The octupole polarizability of a confined Coulomb centre, in three dimensions

One particle moves in the 3D continuum with H = −½∇² + V and V = 6/(1 − r)² − 4/(r(1 − r)) for r < 1, with a hard wall at r = 1. The positive function ψ = (1 − r)⁴ solves Hψ = Eψ with E = 0, and so is the ground state. For W = r³ P₃(cos θ), bound α = 2⟨Wψ|(H − E)⁻¹|Wψ⟩/⟨ψ|ψ⟩ from both sides, using only averages in ψ. Bounds are rounded outwards. Widths are taken from the printed bounds; other table entries, intermediate steps and diagnostics use unrounded values.

As an exception, percentages come from the printed numbers.

The density ψ² has ⟨r⁴⟩ = 1/91, ⟨r⁵⟩ = 1/208, ⟨r⁶⟩ = 1/442, ⟨r⁷⟩ = 1/884 and ⟨r⁸⟩ = 5/8398. With u = rψ′/ψ, ⟨u²r⁴⟩ = 16/91, ⟨u²r⁵⟩ = 9/91 and ⟨u²r⁶⟩ = 90/1547, and by parts ⟨2urᵏ⟩ = −(k + 3)⟨rᵏ⟩. The angular factor Y = P₃(cos θ) has mean square 1/7, and −r²∇²Y = 12Y.

For a trial response Fψ, the energy above E is ½⟨|∇F|²⟩, so Hylleraas's principle reads α ≥ ⟨4FW − |∇F|²⟩. With F = f(r)Y this is (1/7)⟨4fr³ − f′² − 12f²/r²⟩. The best multiple of r³ gives Kirkwood's α ≥ (1/7)×(1/221)²/(3/13) = 1/78897 ≈ 1.267×10⁻⁵. Adding r⁴ gives the matrix [3/13, 3/26; 3/26, 14/221] and source v = (1/221, 1/442), so f = r³/51 and α ≥ (1/7)×(1/11271) = 1/78897 ≈ 1.2674×10⁻⁵.

From above, take any flow J that carries the induced charge, −∇·(ψ²J) = 2ψ²W. Then ⟨4FW − |∇F|²⟩ = ⟨|J|² − |J − ∇F|²⟩, so α ≤ ⟨|J|²⟩ (Thomson's principle), with no need for a gap. For J = aY r̂ + br∇Y, any a(r) fixes 12b = 2r⁴ + ra′ + (2 + 2u)a, and α ≤ (1/7)⟨a² + 12b²⟩. A purely angular flow gives α ≤ (1/21)⟨r⁸⟩ = 5/176358 ≈ 2.836×10⁻⁵. For a = cr², the bound is (1/84)[10/4199 − 2×(5/221)c + Bc²], with B = 4×(16/91) − 28×(1/91) = 36/91. At c = 35/612 it is α ≤ 215/16604784 ≈ 1.295×10⁻⁵. Two terms have B = [36/91, 37/182; 37/182, 349/3094] and the source 5v, so a = 69r²/901 − 2r³/53 and α ≤ 2035/158898558 ≈ 1.2807×10⁻⁵.

With n terms on each side (powers 3, 4, 5, 6, … in f, and one lower in a):
n | ms | α ≥ | α ≤ | width/α
1 | 0.4 | 0.00001267 | 0.00001295 | 2.2%
2 | 0.7 | 0.00001267 | 0.00001281 | 1.1%
3 | 1 | 5/393414 | 5/393414 | 0

The bounds meet, so J = ∇F and α is exact. Kirkwood's value, 1/78897, is 0.27% too low. Read backwards with the last row, Unsöld's α ≤ 2⟨W²⟩/Δ limits the gap Δ from E to this channel's spectrum to at most 50.87.